Choosing N-representability conditions beyond P, Q and G: 6 electrons in 7 orbitals of the singlet N#[C][Al] with its N–C–Al angle at 75°

The singlet CAlN (SMILES N#[C][Al]), with its N–C–Al angle set to 75°. It lies in the xy plane. Bond lengths in Å: N–C 1.16; C–Al 2.00. We keep 6 electrons in 7 localized RHF/cc-pVDZ orbitals, and freeze the other 20. Filled in the mean field: 1 = sp(C), 2 = π(N–C), 3 = s(Al). Empty: 4 = pz(Al), 5 = p(Al), 6 = σ*(C–Al), 7 = π*(N–C).

H = Σ h_pq E_pq + ½ Σ (pq|rs)(E_pq E_rs − δ_qr E_ps), where E_pq = a_p†a_q + b_p†b_q, and a and b annihilate up and down electrons. Our bounds are for this finite model, defined by these rounded integrals, with h_pq = h_qp, (pq|rs) = (qp|rs) = (rs|pq) and all others zero. Repulsion integrals under 10 were replaced by their mean field. All energies are in millihartree.
h11 = −2307, h22 = −2286, h33 = −1572, h44 = −1422, h55 = −1393, h66 = −1455, h77 = −1884, h12 = 64, h13 = −47, h15 = −65, h16 = −109, h17 = −54, h23 = 96, h25 = −38, h26 = 59, h27 = 136, h35 = 18, h36 = 177, h56 = −21, h57 = 94, h67 = −13
(11|11) = 609, (11|22) = 384, (11|33) = 202, (11|44) = 222, (11|55) = 226, (11|66) = 303, (11|77) = 474, (22|22) = 529, (22|33) = 217, (22|44) = 242, (22|55) = 242, (22|66) = 321, (22|77) = 514, (33|33) = 369, (33|44) = 312, (33|55) = 313, (33|66) = 292, (33|77) = 196, (44|44) = 310, (44|55) = 276, (44|66) = 278, (44|77) = 223, (55|55) = 312, (55|66) = 276, (55|77) = 225, (66|66) = 315, (66|77) = 308, (77|77) = 570
(12|12) = 25, (15|15) = 12, (16|16) = 32, (17|17) = 62, (26|26) = 36, (27|27) = 134, (34|34) = 66, (35|35) = 65, (36|36) = 42, (45|45) = 17, (46|46) = 22, (56|56) = 22, (67|67) = 21
(11|12) = −13, (11|15) = 50, (11|16) = 92, (11|17) = 12, (11|23) = −10, (11|25) = 12, (11|26) = −30, (11|27) = −109, (11|35) = −21, (11|36) = −45, (11|56) = 31, (11|67) = 33, (22|15) = 22, (22|16) = 23, (22|25) = 15, (22|26) = −57, (22|27) = 45, (22|35) = 13, (22|36) = −52, (22|56) = −20, (22|67) = −19, (33|12) = −17, (33|15) = −15, (33|16) = −15, (33|17) = 21, (33|26) = 34, (33|36) = 17, (44|12) = −15, (44|17) = 19, (44|26) = 24, (44|36) = −15, (55|12) = −14, (55|15) = −12, (55|17) = 21, (55|26) = 23, (55|36) = −12, (66|12) = −20, (66|17) = 31, (66|23) = −10, (66|36) = −22, (77|12) = 10, (77|15) = 38, (77|16) = 52, (77|17) = −10, (77|25) = 19, (77|26) = −69, (77|27) = −11, (77|36) = −47, (77|37) = 10
(12|17) = −36, (15|16) = 17, (15|26) = −10, (15|27) = −14, (16|26) = −12, (16|27) = −28, (16|67) = 14, (17|27) = 11, (23|36) = 10, (26|27) = −17, (27|35) = 17, (27|56) = −27, (27|57) = 10, (27|67) = −43, (34|46) = −19, (35|56) = −15

How cheaply can we bound the energy E of the lowest singlet to within 2? The variational 2-RDM (two-electron reduced density matrix) lower bound, or bootstrap, is a semidefinite program. Its unknowns are the one- and two-body moments (expectation values), and it minimizes ⟨H⟩ under conditions that the true state meets. The moments that it finds, the minimizer, need not be those of any state. They can be taken real, and averaged over spin rotations and the changes of orbitals' signs that leave H unchanged. We start with the sum rules ⟨N⟩ = 6, ⟨E_pq N⟩ = 6⟨E_pq⟩ and ⟨S²⟩ = 0, and with ⟨O†O⟩ ≥ 0 for every O that removes two electrons (the P condition), adds two (Q) or moves one (G). At each step we try further conditions, going on to larger ones, up to a limit, if none gains much. We shortlist them by their results, and from that list keep the cheapest that meets the target, or else the cheapest that gains at least half as much as the best.

For orbital 1, say, α1 = a1†a1, β1 = b1†b1, α1′ = 1 − α1, n1 = E11, m1 = 2 − n1, S1 is its spin, and z1 and d1 project on zero and double occupation. A configuration lists the number of electrons in each orbital. The upper bound comes from a truncated configuration-interaction (CI) trial state, here multireference CISD (up to two electrons moved from 2220000 or 2202000), at −7709.89. Its main configurations, with their weights rounded down, are 2220000 93.0%, 2202000 2.2%, 2200200 1.5%, 2020002 1.4%, 0220002 0.26%, 1120011 0.19%. We build several such states with the help of full CI, which is affordable here, and pick one with a small error. Full CI also guides the search, by showing how much is left to gain. Numbers are computed in floating point unless they are called proved. Proved bounds are rounded outwards. Unproved energies and gains can be off by 1 in their last digit, as we round them so that they add up. Working uses the printed numbers, an expectation value given without working uses the unrounded moments, and a 0 may be a small number rounded.

Step 1. P, Q and G give −7719.35, which leaves a gap of 9.46. We show a few of the moments, rounded, in units of 10⁻⁴. We mostly pick ones that differ a lot from the trial state's, or that a test below depends on.
moment | meaning | trial state | minimizer
m1 | holes in sp(C) | 130 | 307
z3 | s(Al) empty | 409 | 517
m1m3 | holes in sp(C) times holes in s(Al) | 16 | 414
m2m3 | holes in π(N–C) times holes in s(Al) | 40 | 373
m3n7 | holes in s(Al) times electrons in π*(N–C) | 41 | 385
E63² | a pair from s(Al) to σ*(C–Al) | −782 | −1522
E71² | a pair from sp(C) to π*(N–C) | −1018 | −1496
Against the trial state, the minimizer changes the terms of H that move no electrons by +18.1. Among the others, it saves most on moving a pair from s(Al) to σ*(C–Al) (−3.1), then a pair from sp(C) to π*(N–C) (−3.0), then a pair from s(Al) to p(Al) (−2.8).
With K = n4 + n5 + n6 + n7 electrons excited, ⟨K(K − 1)⟩/⟨K⟩ would be 1 for double excitations alone. It is 1.03 in the trial state and 1.96 in the minimizer, whose excitations come in larger bunches.

Erdahl's T1 condition is ⟨O†O + OO†⟩ ≥ 0 for any sum O of products of three annihilators. The three-body terms cancel. T2 is like T1, but for products of a creator followed by two annihilators. The negative eigenvalues of the whole T1 matrix, over spin orbitals, add up to −2150 in those units, with most weight on products of the orbitals 127 (8%), 157 (6%), 236 (6%) and 267 (5%). Those of T2 add up to −13138, led by 5†26 (2%), 1†27 (2%), 3†16 (2%) and 7†26 (2%).

To find the numbered tests, we scan thousands of simple inequalities at the minimizer, and pick a few that it breaks, favouring short ones with a large estimated gain.

(1) This tests the amplitude for moving a pair from s(Al) to σ*(C–Al) with the T2 operators u = b3†a1a6, v = b3†a1a3 and w = b6†a1a3, writing (u,v) for ⟨u†v + vu†⟩.
(u,u) = ⟨α1β3′α6 + α1′β3α6′⟩ = ⟨½ m1 − ¼ m1m3 − ¼ m1n6 + ¼ m3n6 + ⅓ S1·S3 + ⅓ S1·S6 + ⅓ S3·S6⟩ = ½(307) − ¼(414) − ¼(268) + ¼(400) + ⅓(−25) + ⅓(−28) + ⅓(−5) ≈ 64
(v,v) = ⟨α1α3β3′ + α1′α3′β3⟩ = ⟨½ m3 − z3 + ⅔ S1·S3⟩ = ½(1103) − 517 + ⅔(−25) ≈ 17.8
(w,w) = ⟨α1α3β6′ + α1′α3′β6⟩ = ⟨1 − ½ m1 − ½ m3 − ½ n6 + ¼ m1m3 + ¼ m1n6 + ¼ m3n6 + ⅓ S1·S3 + ⅓ S1·S6 + ⅓ S3·S6⟩ = 10000 − ½(307) − ½(1103) − ½(243) + ¼(414) + ¼(268) + ¼(400) + ⅓(−25) + ⅓(−28) + ⅓(−5) ≈ 9425
(u,v) = ⟨−a6†a3α1′ + a6†a3β3′⟩ = ⟨½ E63m3 − ⅙ E63m1 − ⅙ E61E13⟩ = ½(55) − ⅙(−72) − ⅙(−55) ≈ 49
(u,w) = ⟨−a6†b6†b3a3⟩ = ⟨−½ E63²⟩ = −½(−1522) = 761
(v,w) = ⟨−b6†b3 + b6†b3α1′ + b6†b3α3′⟩ = ⟨−½ E63 + ½ E63m3 + ⅓ E63m1 − ⅙ E61E13⟩ = −½(−389) + ½(55) + ⅓(−72) − ⅙(−55) ≈ 207
For O = 15u − 14v − w, (O,O) = 225(64) + 196(17.8) + 9425 − 420(49) − 30(761) + 28(207) ≈ −10300, which is impossible. The trial state gives 14851.

T2′ extends T2 by letting each of its two squares add its own single annihilators, on any of the same orbitals, to O. Three sets in braces give the orbitals for each of O's three factors. Doublet or quartet limits O to that spin. We can ask that a few orbitals have a positive reduced density matrix, with only the electron numbers and spins that the other orbitals can complete. Its higher moments are new unknowns, shared with any other condition on those orbitals.
A condition's cost is its number of Lagrange multipliers: one for an equation or inequality, and r(r + 1)/2 for each spin block with r rows, which makes 3724 for P, Q and G. Its least eigenvalue is that of its matrix at the current minimizer, in the moments' units, with a row for each distinct product of operators. Its gain is the rise in the bound when we add it and solve again. A density matrix has a row for each allowed state. Higher moments are chosen to make the least eigenvalue as large as possible, even where kept conditions share them.
To search for good orbitals for a type of condition, we estimate the gains of many choices, solve with up to three of the most promising, and list the best. Other candidates may just take the orbitals of a numbered test. In all we solve with 15 conditions, and list 7.
condition | cost | least eigenvalue | gain
T2 on {3,6}†{1}{3,6} | 46 | −31 | 0.13
T2 on {3,5,6}†{6}{1,2} | 99 | −21 | 0.20
density matrix of {1,2,7} | 105 | −2.8 | 0.85
(1) for every choice of orbitals | 210 | – | 0.10
T1 on {1,2}{1,7}{2,3,5,6,7} | 490 | −43 | 1.61
T2′ on {2,6,7}†{2,7}{2,6,7} | 510 | −35 | 0.42
doublet T2 on {2,3,6,7}†{6,7}{2,6,7} | 528 | −32 | 0.34
We keep the density matrix of {1,2,7}, and the gap falls to 8.61.

Step 2.
moment | meaning | trial state | minimizer
z3 | s(Al) empty | 409 | 520
m1m3 | holes in sp(C) times holes in s(Al) | 16 | 364
m3n7 | holes in s(Al) times electrons in π*(N–C) | 41 | 402
E63² | a pair from s(Al) to σ*(C–Al) | −782 | −1499
E64² | a pair from pz(Al) to σ*(C–Al) | 128 | 249
⟨K(K − 1)⟩/⟨K⟩ is 1.81, against 1.03 in the trial state.

The negative eigenvalues of T1 add up to −1989, led by 127 (7%), 136 (6%), 267 (6%) and 236 (6%). Those of T2 add up to −11727, led by 7†26 (2%), 4†26 (2%), 6†47 (2%) and 5†26 (2%).

(2) This tests the amplitude for moving a pair from pz(Al) to σ*(C–Al) with the T2 operators u = E46a2, v = E46a1 and w = E64a2.
(u,u) = ⟨n6 + ½ m2n4 − ½ m2n6 − ½ n4n6 − 2 S4·S6⟩ = 235 + ½(123) − ½(317) − ½(120) − 2(3) = 72
(v,v) = ⟨n6 + ½ m1n4 − ½ m1n6 − ½ n4n6 − 2 S4·S6⟩ = 235 + ½(156) − ½(237) − ½(120) − 2(3) = 128.5
(w,w) = ⟨n4 − ½ m2n4 + ½ m2n6 − ½ n4n6 − 2 S4·S6⟩ = 547 − ½(123) + ½(317) − ½(120) − 2(3) = 578
(u,v) = ⟨−½ E21n4 + ½ E21n6⟩ = −½(−73) + ½(54) = 63.5
(u,w) = ⟨E64²⟩ = 249
(v,w) = 0
For O = 2u − v − w, (O,O) = 4(72) + 128.5 + 578 − 4(63.5) − 4(249) + 2(0) = −255.5, which is impossible. The trial state gives 403.

(3) This tests the amplitude for moving an electron from s(Al) to σ*(C–Al) with the T2 operators u = b3†a1a3, v = b3†a1a6 and w = b6†a1a6.
(u,u) = ⟨α1α3β3′ + α1′α3′β3⟩ = ⟨½ m3 − z3 + ⅔ S1·S3⟩ = ½(1132) − 520 + ⅔(−32) ≈ 24.7
(v,v) = ⟨α1β3′α6 + α1′β3α6′⟩ = ⟨½ m1 − ¼ m1m3 − ¼ m1n6 + ¼ m3n6 + ⅓ S1·S3 + ⅓ S1·S6 + ⅓ S3·S6⟩ = ½(274) − ¼(364) − ¼(237) + ¼(403) + ⅓(−32) + ⅓(−24) + ⅓(−6) ≈ 67
(w,w) = ⟨α1α6β6′ + α1′α6′β6⟩ = ⟨½ n6 − d6 + ⅔ S1·S6⟩ = ½(235) − 97 + ⅔(−24) = 4.5
(u,v) = ⟨−a6†a3α1′ + a6†a3β3′⟩ = ⟨½ E63m3 − ⅙ E63m1 − ⅙ E61E13⟩ = ½(66) − ⅙(−53) − ⅙(−42) ≈ 49
(u,w) = ⟨−a3†b6†b3a6⟩ = ⟨⅔ S3·S6⟩ = ⅔(−6) = −4
(v,w) = ⟨b6†b3α1′ − b6†b3α6⟩ = ⟨−½ E63n6 + ⅓ E63m1 − ⅙ E61E13⟩ = −½(35) + ⅓(−53) − ⅙(−42) ≈ −28.2
For O = u − v − w, (O,O) = 24.7 + 67 + 4.5 − 2(49) − 2(−4) + 2(−28.2) ≈ −50, which is impossible. The trial state gives 61. Mixing in 50/111 ≈ 45% of the trial state would repair it, so alone it can close at most that much of the gap.

Braces limit O to some orbitals.
We solve with 30 conditions, and list 12. From a long list like this one we also drop some at random, but never the best of all.
condition | cost | least eigenvalue | gain
(3) alone | 1 | – | 0.06
(2) with any coefficients | 6 | −49 | 0.05
(3) with any coefficients | 6 | −17 | 0.07
T1 on {2,6,7} | 37 | −14 | 0.04
T2 on {3,5,6}†{6}{1,2} | 99 | −16 | 0.15
T1 on {1,2}{1,7}{2,3,5,6,7} | 490 | −34 | 0.79
T2′ on {2,6,7}†{6,7}{2,6,7} | 510 | −33 | 0.38
doublet T2 on {1,6}†{2,5,6,7}{2,5,6,7} | 528 | −36 | 0.35
T1 on {1,2,5,6,7} | 875 | −47 | 1.82
density matrix of {1,2,6,7} | 902 | −1.4 | 1.82
T2′ on {5,6,7}†{2,7}{2,5,6,7} | 1110 | −47 | 0.56
T2 on {3,5,6}†{1,2}{2,3,6,7} | 1266 | −36 | 0.70
We keep T1 on {1,2,5,6,7}, and the gap falls to 6.79.

Step 3.
moment | meaning | trial state | minimizer
m3 | holes in s(Al) | 850 | 1096
m2m3 | holes in π(N–C) times holes in s(Al) | 40 | 348
n4n6 | electrons in pz(Al) times electrons in σ*(C–Al) | 6 | 127
E53² | a pair from s(Al) to p(Al) | −2401 | −2784
E64² | a pair from pz(Al) to σ*(C–Al) | 128 | 225
⟨K(K − 1)⟩/⟨K⟩ is 1.66, against 1.03 in the trial state.

The negative eigenvalues of T1 add up to −1278, led by 136 (10%), 247 (9%), 336 (7%) and 335 (7%). Those of T2 add up to −7526, led by 6†47 (3%), 4†36 (2%), 4†16 (2%) and 3†27 (2%).

(4) This tests the amplitude for moving a pair from pz(Al) to σ*(C–Al) with the T2 operators u = E46a1, v = E46a2, w = E64a1 and x = E64a2.
(u,u) = ⟨n6 + ½ m1n4 − ½ m1n6 − ½ n4n6 − 2 S4·S6⟩ = 100
(v,v) = ⟨n6 + ½ m2n4 − ½ m2n6 − ½ n4n6 − 2 S4·S6⟩ = 105
(w,w) = ⟨n4 − ½ m1n4 + ½ m1n6 − ½ n4n6 − 2 S4·S6⟩ = 538
(x,x) = ⟨n4 − ½ m2n4 + ½ m2n6 − ½ n4n6 − 2 S4·S6⟩ = 533
(u,v) = ⟨−½ E21n4 + ½ E21n6⟩ = 56
(u,w) = ⟨E64²⟩ = 225
(u,x) = 0
(v,w) = 0
(v,x) = ⟨E64²⟩ = 225
(w,x) = ⟨½ E21n4 − ½ E21n6⟩ = −56
For O = 3u − 3v − w + x, (O,O) = 9(100) + 9(105) + 538 + 533 − 18(56) − 6(225) + 6(0) + 6(0) − 6(225) − 2(−56) = −680, which is impossible. The trial state gives 949. So alone it can close at most 680/1629 ≈ 42% of the gap.

We solve with 21 conditions, and list 9.
condition | cost | least eigenvalue | gain
(4) alone | 1 | – | 0.04
density matrix of {3,6,7} | 105 | −2.3 | 0.28
T1 on {1,3,4,5,6} | 875 | −52 | 0.43
density matrix of {1,2,4,6} | 902 | −0.80 | 0.29
T2 on {1,2,3,5,6}†{1}{2,3,5,6} | 1030 | −33 | 0.35
T1 on {2,6,7}{1,2,6,7}{2,3,5,6} | 1217 | −34 | 0.64
quartet T2 on {1,2,3,6,7} | 1275 | −39 | 0.95
quartet T2 on {2,3,5,6}†{1,3,5,6,7}{2,3,5,6,7} | 1830 | −46 | 1.68
T1 on {1,2,3,5,6,7} | 2695 | −50 | 1.61
We keep quartet T2 on {1,2,3,6,7}, and the gap falls to 5.84.

Step 4.
moment | meaning | trial state | minimizer
m1m3 | holes in sp(C) times holes in s(Al) | 16 | 276
m2m3 | holes in π(N–C) times holes in s(Al) | 40 | 341
m3n7 | holes in s(Al) times electrons in π*(N–C) | 41 | 352
E53² | a pair from s(Al) to p(Al) | −2401 | −2756
E72² | a pair from π(N–C) to π*(N–C) | −2405 | −2568
Against the trial state, the minimizer changes the terms of H that move no electrons by +13.7. Among the others, it saves most on moving a pair from s(Al) to p(Al) (−2.3), then a pair from π(N–C) to π*(N–C) (−2.2), then a pair from s(Al) to σ*(C–Al) (−1.6).
⟨K(K − 1)⟩/⟨K⟩ is 1.66, against 1.03 in the trial state.

The negative eigenvalues of T1 add up to −710, led by 336 (9%), 335 (8%), 136 (7%) and 247 (6%). Those of T2 add up to −4853, led by 3†15 (3%), 5†36 (3%), 4†36 (2%) and 4†16 (2%).

We solve with 14 conditions, and list 7.
condition | cost | least eigenvalue | gain
density matrix of {3,4,5,6} | 902 | −0.93 | 0.55
quartet T2 on {1,2,3,5,6} | 1275 | −27 | 0.39
T1 on {1,2,3,5,6,7} | 2695 | −34 | 1.05
T2′ on {5,6,7}†{5,6,7}{2,3,5,6} | 2863 | −20 | 0.08
quartet T2 on {1,2,3,5,6,7} | 4095 | −36 | 1.51
all of T1 | 6958 | −58 | 2.01
T2 on {1,3,4,5,6}†{1,3,4,6}{3,4,5,6} | 7945 | −38 | 0.31
We keep T1 on {1,2,3,5,6,7}, and the gap falls to 4.79.

Step 5.
moment | meaning | trial state | minimizer
d4 | pz(Al) doubly occupied | 243 | 264
m2m3 | holes in π(N–C) times holes in s(Al) | 40 | 367
m3n7 | holes in s(Al) times electrons in π*(N–C) | 41 | 356
E53² | a pair from s(Al) to p(Al) | −2401 | −2757
E43E64 | electrons from s(Al) to pz(Al) and from pz(Al) to σ*(C–Al) | 2 | 19
⟨K(K − 1)⟩/⟨K⟩ is 1.68, against 1.03 in the trial state.

The negative eigenvalues of T1 add up to −229, led by 335 (26%), 336 (25%), 334 (16%) and 126 (4%). Those of T2 add up to −3136, led by 4†36 (4%), 4†34 (3%), 3†14 (3%) and 3†33 (3%).

(5) This tests the amplitude for moving an electron from s(Al) to σ*(C–Al) with the T2 operators u = E46a4, v = E43a4, w = n4a6 and x = n4a3.
(u,u) = ⟨n4 − d4 − 2 S4·S6⟩ = 536 − 264 − 2(4) = 264
(v,v) = ⟨n4 − d4 − 2 S3·S4⟩ = 536 − 264 − 2(0) = 272
(w,w) = ⟨n4 + 2 d4⟩ = 536 + 2(264) = 1064
(x,x) = ⟨n4 + 2 d4⟩ = 536 + 2(264) = 1064
(u,v) = ⟨½ E63n4 + E43E64⟩ = ½(−10) + 19 = 14
(u,w) = ⟨−½ n4 − d4⟩ = −½(536) − 264 = −532
(u,x) = 0
(v,w) = 0
(v,x) = ⟨−½ n4 − d4⟩ = −½(536) − 264 = −532
(w,x) = 0
For O = 6u − 4v + 3w − 2x, (O,O) = 36(264) + 16(272) + 9(1064) + 4(1064) − 48(14) + 36(−532) − 24(0) − 24(0) + 16(−532) − 12(0) = −648, which is impossible. The trial state gives 0.

(6) This tests the amplitude for moving an electron from p(Al) to π*(N–C) with the T2 operators u = b4†a4b5, v = b4†a4b7, w = α4a5 and x = β4a5.
(u,u) = ⟨α4β4′β5 + α4′β4β5′⟩ = ⟨½ n4 − d4 − ⅔ S4·S5⟩ = ½(536) − 264 − ⅔(2) ≈ 2.7
(v,v) = ⟨α4β4′β7 + α4′β4β7′⟩ = ⟨½ n4 − d4 − ⅔ S4·S7⟩ = ½(536) − 264 − ⅔(−2) ≈ 5.3
(w,w) = ⟨α4α5 + α4α5′⟩ = ⟨½ n4⟩ = ½(536) = 268
(x,x) = ⟨β4α5 + β4α5′⟩ = ⟨½ n4⟩ = ½(536) = 268
(u,v) = ⟨b7†b5α4 − b7†b5β4⟩ = ⟨⅙ E75n4 + ⅓ E45E74⟩ = ⅙(−30) + ⅓(−7) ≈ −7.3
(u,w) = ⟨a4†b5†b4a5⟩ = ⟨−⅔ S4·S5⟩ = −⅔(2) ≈ −1.3
(u,x) = ⟨−a4†b5†b4a5⟩ = ⟨⅔ S4·S5⟩ = ⅔(2) ≈ 1.3
(v,w) = ⟨a4†b7†b4a5⟩ = ⟨⅙ E75n4 + ⅓ E45E74⟩ = ⅙(−30) + ⅓(−7) ≈ −7.3
(v,x) = ⟨−a4†b7†b4a5⟩ = ⟨−⅙ E75n4 − ⅓ E45E74⟩ = −⅙(−30) − ⅓(−7) ≈ 7.3
(w,x) = ⟨α4β4⟩ = ⟨d4⟩ = 264
For O = u + v + w − x, (O,O) = 2.7 + 5.3 + 268 + 268 + 2(−7.3) + 2(−1.3) − 2(1.3) + 2(−7.3) − 2(7.3) − 2(264) = −33, which is impossible. The trial state gives 0.

We solve with 16 conditions, and list 12.
condition | cost | least eigenvalue | gain
T2 on {4}†{4}{3,6} | 13 | −9.0 | 0.02
density matrix of {4,5,7} | 105 | −1.2 | 0.03
(6) for every choice of orbitals | 210 | – | 0.02
T2 on {3,4,6} | 423 | −14 | 0.04
density matrix of {3,4,5,6} | 902 | −1.1 | 0.69
density matrices of {1,3,4,5} and {3,4,5,6} | 1804 | −1.1 | 0.74
doublet T2 on {1,3,4,5,6}†{1,3,4}{3,4,5} | 2485 | −34 | 0.12
quartet T2 on {1,2,3,5,6,7} | 4095 | −24 | 0.89
all of T1 | 6958 | −51 | 0.96
quartet T2 | 10878 | −29 | 1.07
T2 on {1,3,4,5,6,7}†{1,2,3,4,5,6,7}{1,2,3,4,5,6,7} | 51366 | −74 | 1.81
doublet T2 | 58996 | −93 | 3.23
The last addition has raised the gain of the density matrix of {3,4,5,6} from 0.55 to 0.69. We keep doublet T2, and the gap falls to 1.56.

These five additions cost 63946, and meet the target. Leaving out each addition in turn would lose 0.00, 0.00, 0.00, 0.00 and 3.23. So T1 on {1,2,3,5,6,7}, the costliest that the target can spare, could now be dropped, which would save 2695 and leave a gap of 1.56. For comparison, P, Q and G would leave 4.01 with all of T1 at a cost of 6958, or 1.56 with all of T2′ at a cost of 74781.

For the conditions that we kept, the Lagrange multipliers write H as a constant plus terms with nonnegative expectation values (a sum-of-squares certificate, too long to print). Rounding them and the trial state, checking in exact arithmetic and rounding the result outwards proves −7711.46 ≤ E ≤ −7709.89.
Evaluating the certificate in the trial state shows where the remaining gap is, rounded so as to add up: 0.02 in P, 0.07 in Q, 0.10 in G and 1.37 in doublet T2. The other conditions have under 0.01 each. Full CI gives −7711.31, so 1.42 of the gap is the trial state's own error.